Anticommuting sets for a compass model on a graph of seven sites and nine bonds

Each site has a spin ½ with Pauli matrices X, Y, Z, and a string is a product of these. Enclose the lowest eigenvalue E₀ of
  (a) H = −2X₁X₂ − Y₁Y₃ − Y₂Y₄ − X₂X₅ − Z₃Z₆ − X₃X₇ − Z₄Z₅ − 2X₄X₆ − 2Y₅Y₇
  (b) H = −Y₁Y₂ − X₁X₃ − X₂X₄ − Z₂Z₅ − Y₃Y₆ − Z₃Z₇ − Y₄Y₅ − Z₄Z₆ − X₅X₇
  (c) H = −2Z₁Z₂ − X₁X₃ − 2X₂X₄ − 2Y₂Y₅ − Y₃Y₆ − Z₃Z₇ − 2Z₄Z₅ − 2X₄X₆ − 2X₅X₇

Bounds are rounded outwards (lower ones down, upper ones up). Percentages come from the rounded numbers as printed.

(a) Giving each term its own lowest eigenvalue, E₀ ≥ −12. These terms anticommute:
  X₁X₂ with Y₁Y₃, Y₂Y₄
  Y₁Y₃ with Z₃Z₆, X₃X₇
  Y₂Y₄ with X₂X₅, Z₄Z₅, X₄X₆
  X₂X₅ with Z₄Z₅, Y₅Y₇
  Z₃Z₆ with X₃X₇, X₄X₆
  X₃X₇ with Y₅Y₇
  Z₄Z₅ with X₄X₆, Y₅Y₇
A sum Σ aP of mutually anticommuting strings squares to Σ a², so it is at least −√(Σ a²). Splitting the terms into such groups,
  −2X₁X₂ − Y₁Y₃ ≥ −√(4 + 1) = −√5
  −Y₂Y₄ − Z₄Z₅ − 2X₄X₆ ≥ −√(1 + 1 + 4) = −√6
  −X₂X₅ − 2Y₅Y₇ ≥ −√(1 + 4) = −√5
  −Z₃Z₆ − X₃X₇ ≥ −√(1 + 1) = −√2
and E₀ ≥ −√2 − 2√5 − √6 ≥ −8.3359.

Putting a = ⟨P⟩ gives Σ⟨P⟩² ≤ 1 on any such set. These inequalities can be added with weights, even where the sets overlap. The weighted sets
  6 × {X₁X₂, Y₁Y₃}
  3 × {X₁X₂, Y₂Y₄}
  5 × {Y₂Y₄, Z₄Z₅, X₄X₆}
  5 × {Z₃Z₆, X₄X₆}
  2 × {Y₁Y₃, Z₃Z₆, X₃X₇}
  7 × {X₂X₅, Z₄Z₅, Y₅Y₇}
  4 × {X₃X₇, Y₅Y₇}
add up to 9⟨X₁X₂⟩² + 8⟨Y₁Y₃⟩² + 8⟨Y₂Y₄⟩² + 7⟨X₂X₅⟩² + 7⟨Z₃Z₆⟩² + 6⟨X₃X₇⟩² + 12⟨Z₄Z₅⟩² + 10⟨X₄X₆⟩² + 11⟨Y₅Y₇⟩² ≤ 32. By Cauchy–Schwarz, with each squared coupling divided by its coefficient in that sum,
  ⟨H⟩² ≤ 32·(4/9 + 1/8 + 1/8 + 1/7 + 1/7 + 1/6 + 1/12 + 4/10 + 4/11) = 221072/3465,
so E₀ ≥ −7.9876.

For an upper bound, take these blocks side by side (unnormalized, with Z = 1 on ↑):
  |↑↑⟩ − |↑↓⟩ − |↓↑⟩ + |↓↓⟩ on sites 1 and 2, with ⟨Y₁⟩ = ⟨Y₂⟩ = 0, ⟨X₂⟩ = −1, ⟨X₁X₂⟩ = 1
  3|↑↑↑⟩ + 2|↑↓↓⟩ + 2|↓↑↑⟩ + 3|↓↓↓⟩ on sites 3, 4 and 6, with ⟨X₃⟩ = ⟨X₄X₆⟩ = 12/13, ⟨Y₃⟩ = ⟨Y₄⟩ = ⟨Z₄⟩ = 0, ⟨Z₃Z₆⟩ = 5/13
  5|↑↑⟩ + 2|↑↓⟩ − 2|↓↑⟩ − 5|↓↓⟩ on sites 5 and 7, with ⟨X₅⟩ = −20/29, ⟨Z₅⟩ = 0, ⟨X₇⟩ = 20/29, ⟨Y₅Y₇⟩ = 21/29
A term's mean is the product of its parts' means in the blocks. This gives ⟨H⟩ = −2 − (−1)·(−20/29) − 5/13 − (12/13)·(20/29) − 2·(12/13) − 2·(21/29) = −2641/377 ≤ −7.0053.

Hence −7.9876 ≤ E₀ ≤ −7.0053, a gap of 14% of the trial energy's depth below the spectrum's mean (at 0). Numerically (uncertified) E₀ ≈ −7.4438, so the lower bound has 55% of the slack.

(b) Term by term, E₀ ≥ −9. These terms anticommute:
  Y₁Y₂ with X₁X₃, X₂X₄, Z₂Z₅
  X₁X₃ with Y₃Y₆, Z₃Z₇
  X₂X₄ with Z₂Z₅, Y₄Y₅, Z₄Z₆
  Z₂Z₅ with Y₄Y₅, X₅X₇
  Y₃Y₆ with Z₃Z₇, Z₄Z₆
  Z₃Z₇ with X₅X₇
  Y₄Y₅ with Z₄Z₆, X₅X₇
Grouping the terms,
  −X₁X₃ − Y₃Y₆ − Z₃Z₇ ≥ −√(1 + 1 + 1) = −√3
  −X₂X₄ − Y₄Y₅ − Z₄Z₆ ≥ −√(1 + 1 + 1) = −√3
  −Z₂Z₅ − X₅X₇ ≥ −√(1 + 1) = −√2
  −Y₁Y₂ ≥ −1
and E₀ ≥ −1 − √2 − 2√3 ≥ −5.8784.

The weighted sets
  2 × {Y₁Y₂, X₂X₄, Z₂Z₅}
  2 × {X₂X₄, Y₄Y₅, Z₄Z₆}
  2 × {Z₂Z₅, Y₄Y₅, X₅X₇}
  3 × {X₁X₃, Y₃Y₆, Z₃Z₇}
add up to 2⟨Y₁Y₂⟩² + 3⟨X₁X₃⟩² + 4⟨X₂X₄⟩² + 4⟨Z₂Z₅⟩² + 3⟨Y₃Y₆⟩² + 3⟨Z₃Z₇⟩² + 4⟨Y₄Y₅⟩² + 2⟨Z₄Z₆⟩² + 2⟨X₅X₇⟩² ≤ 9. By Cauchy–Schwarz,
  ⟨H⟩² ≤ 9·(1/2 + 1/3 + 1/4 + 1/4 + 1/3 + 1/3 + 1/4 + 1/2 + 1/2) = 117/4,
so E₀ ≥ −3√13/2 ≥ −5.4084.

For an upper bound, take these blocks side by side:
  4|↑↑↓⟩ + |↑↓↑⟩ + |↑↓↓⟩ + 4|↓↑↓⟩ + |↓↓↑⟩ − |↓↓↓⟩ on sites 1, 2 and 4, with ⟨X₁⟩ = 8/9, ⟨Z₂⟩ = 7/9, ⟨Y₄⟩ = 0, ⟨Z₄⟩ = −8/9, ⟨Y₁Y₂⟩ = ⟨X₂X₄⟩ = 4/9
  |↑↑↑⟩ + |↑↑↓⟩ − 5|↑↓↑⟩ − 3|↑↓↓⟩ − |↓↑↑⟩ − |↓↑↓⟩ − 3|↓↓↑⟩ − 5|↓↓↓⟩ on sites 3, 6 and 7, with ⟨X₃⟩ = 7/9, ⟨Z₆⟩ = −8/9, ⟨X₇⟩ = 8/9, ⟨Y₃Y₆⟩ = ⟨Z₃Z₇⟩ = 4/9
  2|↑⟩ + |↓⟩ on site 5, with ⟨X₅⟩ = 4/5, ⟨Y₅⟩ = 0, ⟨Z₅⟩ = 3/5
This gives ⟨H⟩ = −4/9 − (8/9)·(7/9) − 4/9 − (7/9)·(3/5) − 4/9 − 4/9 − (−8/9)·(−8/9) − (4/5)·(8/9) = −599/135 ≤ −4.4370.

Hence −5.4084 ≤ E₀ ≤ −4.4370, a gap of 22% of the trial energy's depth below the spectrum's mean (at 0). Numerically E₀ ≈ −4.8791, so the lower bound has 54% of the slack.

(c) Term by term, E₀ ≥ −15. These terms anticommute:
  Z₁Z₂ with X₁X₃, X₂X₄, Y₂Y₅
  X₁X₃ with Y₃Y₆, Z₃Z₇
  X₂X₄ with Y₂Y₅, Z₄Z₅
  Y₂Y₅ with Z₄Z₅, X₅X₇
  Y₃Y₆ with Z₃Z₇, X₄X₆
  Z₃Z₇ with X₅X₇
  Z₄Z₅ with X₄X₆, X₅X₇
Grouping the terms,
  −2Z₁Z₂ − 2X₂X₄ ≥ −√(4 + 4) = −2√2
  −X₁X₃ − Z₃Z₇ ≥ −√(1 + 1) = −√2
  −2Z₄Z₅ − 2Y₂Y₅ − 2X₅X₇ ≥ −√(4 + 4 + 4) = −2√3
  −2X₄X₆ − Y₃Y₆ ≥ −√(4 + 1) = −√5
and E₀ ≥ −3√2 − 2√3 − √5 ≥ −9.9429.

The weighted sets
  4 × {Z₁Z₂, X₂X₄, Y₂Y₅}
  2 × {Z₄Z₅, X₄X₆}
  1 × {Y₃Y₆, X₄X₆}
  3 × {Y₂Y₅, Z₄Z₅, X₅X₇}
  2 × {X₁X₃, Y₃Y₆, Z₃Z₇}
add up to 4⟨Z₁Z₂⟩² + 2⟨X₁X₃⟩² + 4⟨X₂X₄⟩² + 7⟨Y₂Y₅⟩² + 3⟨Y₃Y₆⟩² + 2⟨Z₃Z₇⟩² + 5⟨Z₄Z₅⟩² + 3⟨X₄X₆⟩² + 3⟨X₅X₇⟩² ≤ 12. By Cauchy–Schwarz,
  ⟨H⟩² ≤ 12·(4/4 + 1/2 + 4/4 + 4/7 + 1/3 + 1/2 + 4/5 + 4/3 + 4/3) = 3096/35,
so E₀ ≥ −9.4052.

For an upper bound, take these blocks side by side:
  3|↑↑↑⟩ + 2|↑↑↓⟩ − |↑↓↑⟩ − 2|↑↓↓⟩ + 2|↓↑↑⟩ + |↓↑↓⟩ − 2|↓↓↑⟩ − 3|↓↓↓⟩ on sites 1, 2 and 5, with ⟨X₁⟩ = ⟨X₅⟩ = 8/9, ⟨X₂⟩ = −7/9, ⟨Z₅⟩ = 0, ⟨Z₁Z₂⟩ = ⟨Y₂Y₅⟩ = 4/9
  3|↑↑↑⟩ − 2|↑↑↓⟩ − 3|↑↓↑⟩ + 2|↑↓↓⟩ + 2|↓↑↑⟩ − 3|↓↑↓⟩ − 2|↓↓↑⟩ + 3|↓↓↓⟩ on sites 3, 4 and 6, with ⟨X₃⟩ = ⟨X₄X₆⟩ = 12/13, ⟨Z₃⟩ = ⟨Z₄⟩ = 0, ⟨X₄⟩ = −1, ⟨Y₃Y₆⟩ = 5/13
  |↑⟩ + |↓⟩ on site 7, with ⟨X₇⟩ = 1, ⟨Z₇⟩ = 0
This gives ⟨H⟩ = −2·(4/9) − (8/9)·(12/13) − 2·(−7/9)·(−1) − 2·(4/9) − 5/13 − 2·(12/13) − 2·(8/9) = −955/117 ≤ −8.1623.

Hence −9.4052 ≤ E₀ ≤ −8.1623, a gap of 15% of the trial energy's depth below the spectrum's mean (at 0). Numerically E₀ ≈ −8.7459, so the lower bound has 53% of the slack.